A self-gravitating Bose mixture of 2 + 5 particles with masses 1 and 2

In the 3D continuum (ħ = 1), 2 bosons A of mass 1 and 5 bosons B of mass 2 attract through −g/r, with g = 1 for AA, 4 for BB and 2 for AB. Bound the lowest energy E at zero total momentum.

Final and intermediate bounds are rounded outwards (lower ones down, upper ones up). Gaps come from the printed bounds.

1. Sharing the kinetic energy. Give like pairs k = (pᵢ − pⱼ)/2, and unlike ones, with i in A, k = xpᵢ − ypⱼ, where x + y = 1. Each k is conjugate to its pair's separation, so if the kinetic energy is Σ ak², H is a sum of hydrogen atoms, each at least −g²/(4a). Let S and S′ be each species' sum of p², and ±Q its total momentum. Then Σ k² is (2S − Q²)/4 over AA, (5S′ − Q²)/4 over BB, and 5x²S + 2y²S′ + 2xyQ² over AB. Matching the kinetic energy fixes the three a. The best x below comes from a scan.
x = 1/2: (19/49)(2S − Q²)/4 + (5/49)(5S′ − Q²)/4 + (12/49)(5S/4 + S′/2 + Q²/2) = S/2 + S′/4,
so E ≥ −(1²/(19/49) + 10·4²/(5/49) + 10·2²/(12/49))/4 = −98833/228 ≥ −433.5.
x = 2/3: (1/6)(2S − Q²)/4 + (1/6)(5S′ − Q²)/4 + (3/16)(20S/9 + 2S′/9 + 4Q²/9) = S/2 + S′/4,
so E ≥ −(1²/(1/6) + 10·4²/(1/6) + 10·2²/(3/16))/4 = −1769/6 ≥ −294.9.
x = 3/4: (19/289)(2S − Q²)/4 + (53/289)(5S′ − Q²)/4 + (48/289)(45S/16 + S′/8 + 3Q²/8) = S/2 + S′/4,
so E ≥ −(1²/(19/289) + 10·4²/(53/289) + 10·2²/(48/289))/4 ≥ −282.2.

2. Local energy. For ψ > 0, E is at least the least Hψ/ψ (Barta). Take a product of e^(−cr) over pairs, with c = μg and μ the reduced mass. Every 1/r cancels, each pair leaves −c²/(2μ), and each angle leaves −w cos θ, with w the product of the corner's two c over its mass. Maximize each triangle's three angles together. With unit vectors eᵢ along the opposite sides, taken round the triangle, Σ wᵢ cos θᵢ = w₁w₂w₃(Σ 1/wᵢ² − |Σ eᵢ/wᵢ|²)/2. Drop the square, unless one 1/w outweighs the other two: then the maximum is on a line, the two larger w less the smallest. Here c = 1/2 for AA, 4 for BB and 4/3 for AB, and the pairs leave −1/4 − 10·8 − 10·(4/3) = −1123/12.
Five triangles AAB: w = 2/3, 2/3, 8/9 give at most ((8/9)·(2/3)/(2/3) + (8/9)·(2/3)/(2/3) + (2/3)·(2/3)/(8/9))/2 ≤ 1.139
20 triangles ABB: w = 16/9, 8/3, 8/3 give at most ((8/3)·(8/3)/(16/9) + (8/3)·(16/9)/(8/3) + (8/3)·(16/9)/(8/3))/2 ≤ 3.778
Ten triangles BBB: w = 8, 8, 8 give at most 3·8/2 = 12
So E ≥ −1123/12 − 5·1.139 − 20·3.778 − 10·12 ≥ −294.9.

3. Product states. Any state bounds E from above, by −V²/(4T) after the best dilation, where V is its attraction and T its kinetic energy less the centre of mass's. N particles of mass m add N(1/m − 1/12)⟨p²⟩/2 to T. Clouds from e^(−ar) and e^(−br) have ⟨1/r₁₂⟩ = ab(a² + 3ab + b²)/(a + b)³, which is 5a/8 at a = b. For e^(−ar²/2) and e^(−br²/2) it's 2√(ab/(π(a + b))). T is 11/12 of an A's ⟨p²⟩ plus 25/24 of a B's.
With A in e^(−r) and B in e^(−2r), T = 11/12 + (25/24)·4 = 61/12 and V = 5·1/8 + 40·5·2/8 + 20·2·(1² + 3·2 + 2²)/3³ ≥ 66.921. So E ≤ −66.921²/(4·(61/12)) ≤ −220.2.
With A in e^(−r²) and B in e^(−7r²/2), T = 1.5·((11/12)·2 + (25/24)·7) = 219/16 and V = (2/√π)(√1 + 40·√(7/2) + 20·√(14/9)) ≥ 113.71. So E ≤ −113.71²/(4·(219/16)) ≤ −236.1.

Result: −282.2 ≤ E ≤ −236.1. Relative to the trial state's total binding, 236.1, the gaps are 83.6% (shared kinetic energy at x = 1/2), 24.9% (shared kinetic energy at x = 2/3), 19.5% (shared kinetic energy at x = 3/4) and 24.9% (local energy). Alone, each species' energy is at least −N²(N − 1)mg²/16 (Hall–Post), or −1/4 − 200 in all, so mixing gains at least 35.8.

Second case. 2 bosons A of mass 1 and 5 bosons B of mass 2 attract through −g/r, with g = 1 for AA, 1 for BB and 1 for AB.

1. Sharing the kinetic energy.
x = 1/2: (19/49)(2S − Q²)/4 + (5/49)(5S′ − Q²)/4 + (12/49)(5S/4 + S′/2 + Q²/2) = S/2 + S′/4,
so E ≥ −(1²/(19/49) + 10·1²/(5/49) + 10·1²/(12/49))/4 = −16121/456 ≥ −35.36.
x = 2/3: (1/6)(2S − Q²)/4 + (1/6)(5S′ − Q²)/4 + (3/16)(20S/9 + 2S′/9 + 4Q²/9) = S/2 + S′/4,
so E ≥ −(1²/(1/6) + 10·1²/(1/6) + 10·1²/(3/16))/4 = −179/6 ≥ −29.84.
x = 5/8: (211/961)(2S − Q²)/4 + (149/961)(5S′ − Q²)/4 + (192/961)(125S/64 + 9S′/32 + 15Q²/32) = S/2 + S′/4,
so E ≥ −(1²/(211/961) + 10·1²/(149/961) + 10·1²/(192/961))/4 ≥ −29.78.

2. Local energy. Here c = 1/2 for AA, 1 for BB and 2/3 for AB, and the pairs leave −1/4 − 10·(1/2) − 10·(1/3) = −103/12.
Five triangles AAB: w = 1/3, 1/3, 2/9 give at most ((1/3)·(1/3)/(2/9) + (1/3)·(2/9)/(1/3) + (1/3)·(2/9)/(1/3))/2 ≤ 0.4723
20 triangles ABB: w = 4/9, 1/3, 1/3 give at most ((4/9)·(1/3)/(1/3) + (4/9)·(1/3)/(1/3) + (1/3)·(1/3)/(4/9))/2 ≤ 0.5695
Ten triangles BBB: w = 1/2, 1/2, 1/2 give at most 3·(1/2)/2 = 0.75
So E ≥ −103/12 − 5·0.4723 − 20·0.5695 − 10·0.75 ≥ −29.84.

3. Product states. T is 11/12 of an A's ⟨p²⟩ plus 25/24 of a B's.
With A in e^(−5r) and B in e^(−7r), T = (11/12)·25 + (25/24)·49 = 1775/24 and V = 5·5/8 + 10·5·7/8 + 10·5·7·(5² + 3·5·7 + 7²)/12³ ≥ 83.130. So E ≤ −83.130²/(4·(1775/24)) ≤ −23.35.
With A in e^(−5r²/2) and B in e^(−9r²/2), T = 1.5·((11/12)·5 + (25/24)·9) = 335/16 and V = (2/√π)(√(5/2) + 10·√(9/2) + 10·√(45/14)) ≥ 45.950. So E ≤ −45.950²/(4·(335/16)) ≤ −25.21.

Result: −29.78 ≤ E ≤ −25.21. Relative to the trial state's total binding, 25.21, the gaps are 40.3% (shared kinetic energy at x = 1/2), 18.4% (shared kinetic energy at x = 2/3), 18.1% (shared kinetic energy at x = 5/8) and 18.4% (local energy). Alone, each species' energy is at least −N²(N − 1)mg²/16 (Hall–Post), or −1/4 − 25/2 in all, so mixing gains at least 12.46.

Third case. 2 bosons A of mass 1 and 5 bosons B of mass 2 attract through −g/r, with g = 2 for AA, 1 for BB and 1 for AB.

1. Sharing the kinetic energy.
x = 1/2: (19/49)(2S − Q²)/4 + (5/49)(5S′ − Q²)/4 + (12/49)(5S/4 + S′/2 + Q²/2) = S/2 + S′/4,
so E ≥ −(2²/(19/49) + 10·1²/(5/49) + 10·1²/(12/49))/4 = −17003/456 ≥ −37.29.
x = 2/3: (1/6)(2S − Q²)/4 + (1/6)(5S′ − Q²)/4 + (3/16)(20S/9 + 2S′/9 + 4Q²/9) = S/2 + S′/4,
so E ≥ −(2²/(1/6) + 10·1²/(1/6) + 10·1²/(3/16))/4 = −103/3 ≥ −34.34.
x = 0.6: (91/361)(2S − Q²)/4 + (53/361)(5S′ − Q²)/4 + (75/361)(1.8S + 0.32S′ + 0.48Q²) = S/2 + S′/4,
so E ≥ −(2²/(91/361) + 10·1²/(53/361) + 10·1²/(75/361))/4 ≥ −33.03.

2. Local energy. Here c = 1 for AA, 1 for BB and 2/3 for AB, and the pairs leave −1 − 10·(1/2) − 10·(1/3) = −28/3.
Five triangles AAB: w = 2/3, 2/3, 2/9 give at most 2/3 + 2/3 − 2/9 ≤ 1.112
20 triangles ABB: w = 4/9, 1/3, 1/3 give at most ((4/9)·(1/3)/(1/3) + (4/9)·(1/3)/(1/3) + (1/3)·(1/3)/(4/9))/2 ≤ 0.5695
Ten triangles BBB: w = 1/2, 1/2, 1/2 give at most 3·(1/2)/2 = 0.75
So E ≥ −28/3 − 5·1.112 − 20·0.5695 − 10·0.75 = −2027/60 ≥ −33.79.

3. Product states. T is 11/12 of an A's ⟨p²⟩ plus 25/24 of a B's.
With A in e^(−3r) and B in e^(−4r), T = (11/12)·9 + (25/24)·16 = 299/12 and V = 2·5·3/8 + 10·5·4/8 + 10·3·4·(3² + 3·3·4 + 4²)/7³ ≥ 50.091. So E ≤ −50.091²/(4·(299/12)) ≤ −25.17.
With A in e^(−3r²/2) and B in e^(−5r²/2), T = 1.5·((11/12)·3 + (25/24)·5) = 191/16 and V = (2/√π)(2·√(3/2) + 10·√(5/2) + 10·√(15/8)) ≥ 36.056. So E ≤ −36.056²/(4·(191/16)) ≤ −27.22.

Result: −33.03 ≤ E ≤ −27.22. Relative to the trial state's total binding, 27.22, the gaps are 37.0% (shared kinetic energy at x = 1/2), 26.2% (shared kinetic energy at x = 2/3), 21.3% (shared kinetic energy at x = 0.6) and 24.1% (local energy). Alone, each species' energy is at least −N²(N − 1)mg²/16 (Hall–Post), or −1 − 25/2 in all, so mixing gains at least 13.72.